Band bottom of a hexagonal array of quantum dots with plane group p31m

A particle in the infinite continuum has H = −∇²/(4π²) + V. The cell is spanned by two unit vectors 120° apart. With centres in fractional coordinates, V = −2.5 in discs of radius 0.16 centred at (1/3, 2/3) and (2/3, 1/3); V = −1.5 in discs of radius 0.08 centred at (0, 0.2), (0.2, 0) and (0.8, 0.8); and V = 0 elsewhere. Bound its least energy E₀.

Bounds are rounded outwards (lower ones down, upper ones up), and each term in a sum's upper bound is rounded up. Percentage widths come from the printed numbers.

The discs fill f = 2×π×0.16²/(√3/2) ≈ 0.185733 and 3×π×0.08²/(√3/2) ≈ 0.06965 of the cell. So ⟨V⟩ ≈ −0.56881, its variance is σ² ≈ 0.9940, and −2.5 ≤ E₀ ≤ −0.568. Wave vectors are listed in the reciprocal basis, so exp(2πi G·r) is periodic for integers G = (h, j), and |G|² = (4/3)[h² + hj + j²]. The ground state is periodic, and every wave but the constant has kinetic energy t = |G|² ≥ 4/3. Temple's bound fails, since 4/3 − 2.5 doesn't exceed ⟨V⟩. Capping all those t at 4/3 lowers H to 4/3 + V minus 4/3 times the projector on the constant. So E is a lower bound if 4/3 + V − E is positive, with harmonic mean at least 4/3. At E = −1.584 that mean is 1/(0.185733/(4/3 − 0.916) + 0.06965/(4/3 + 0.084) + 0.744617/(4/3 + 1.584)) ≈ 1.3344.

The Fourier coefficients are V(G) = Σ V f F S, where F = 2J₁(x)/x at x = 2π|G| × radius, and S is the mean of exp(−2πi G·r) over the centres. Let w sum |V(G)|² over a set of equivalent G, so that by Parseval the w total σ². Off the constant, H ≥ t − 2.5, so by the Schur complement any E below −7/6 with Σ w/(t − 2.5 − E) ≤ ⟨V⟩ − E is a lower bound. Try E = −1.366, with F and w calculated from unrounded values:

G | count | t | x | F | S | w | w/(t − 1.134) ≤
(1, 0) | 6 | 4/3 | 1.16, 0.58 | 0.841, 0.958 | −0.5, 0.539 | 0.119602 | 0.6001
(1, 1) | 6 | 4 | 2.01, 1.01 | 0.573, 0.879 | 1, −0.064 − 0.438i | 0.4160 | 0.1452
(2, 0) | 6 | 16/3 | 2.32, 1.16 | 0.462, 0.841 | −0.5, −0.206 | 0.09417 | 0.0225
(2, 1) | 12 | 28/3 | 3.07, 1.54 | 0.203, 0.733 | −0.5, −0.436 − 0.709i | 0.1133 | 0.0139
(3, 0) | 6 | 12 | 3.48, 1.74 | 0.083, 0.666 | 1, −0.206 | 0.00353 | 0.0004
(2, 2) | 6 | 16 | 4.02, 2.01 | −0.037, 0.573 | 1, −0.436 − 0.709i | 0.0220 | 0.0015
(3, 1) | 12 | 52/3 | 4.19, 2.09 | −0.064, 0.544 | −0.5, −0.064 − 0.438i | 0.00894 | 0.0006
(4, 0) | 6 | 64/3 | 4.64, 2.32 | −0.115, 0.462 | −0.5, 0.539 | 0.0167 | 0.0009

The remaining 0.200, or 20% of σ², has t ≥ 76/3 and adds at most 0.0083. The total, 0.7934, is under ⟨V⟩ − E ≥ 0.7971, so E₀ ≥ −1.366, which beats −1.584.

Now keep all waves below t = Λ, and write [g] for a function's matrix in them. Schur's bound subtracts ([V²] − [V]²)/(Λ − 2.5 − E) from [V]. Capping the kinetic energy at Λ replaces [V] by [1/(Λ + V − E)]⁻¹ − Λ + E, since a positive g is at least [1/g]⁻¹. Either way, E is a lower bound if t plus that matrix has no eigenvalue below E.

waves | Λ | Ritz (upper) | Schur | capped | width/(⟨V⟩ − E₀) | time
1 | 4/3 | −0.56 | −1.91 | −1.59 | 314% | 3 ms
7 | 4 | −0.65 | −1.13 | −1.01 | 110% | 3 ms
19 | 28/3 | −0.871 | −0.940 | −0.927 | 17% | 4 ms
73 | 28 | −0.892 | −0.903 | −0.903 | 3.4% | 15 ms
199 | 76 | −0.8957 | −0.8980 | −0.8980 | 0.70% | 0.1 s
595 | 676/3 | −0.89650 | −0.89690 | −0.89689 | 0.12% | 2.4 s

So −0.89689 ≤ E₀ ≤ −0.89650. From 73 waves on, the width falls about as Λ^−1.6. The Ritz state has kinetic energy 0.40, and 50% and 2.4% of its weight in the two sets of discs, which fill 19% and 7.0%.

Second-order perturbation theory has Σw/t ≈ 0.0897 + 0.1040 + 0.0177 + 0.0121 + 0.0003 + 0.0014 + 0.0005 + 0.0008, plus at most 0.0079. Its energy, in [−0.804, −0.795], is provably too high.

At other strengths:

V scaled by | ⟨V⟩ | capped, one wave | E₀ from 199 waves
−1 | 0.569 | 0.224 | [0.4105, 0.4118]
0.25 | −0.142 | −0.201 | [−0.1582, −0.1580]
1 | −0.569 | −1.584 | [−0.8980, −0.8957]
4 | −2.275 | −8.948 | [−6.822, −6.796]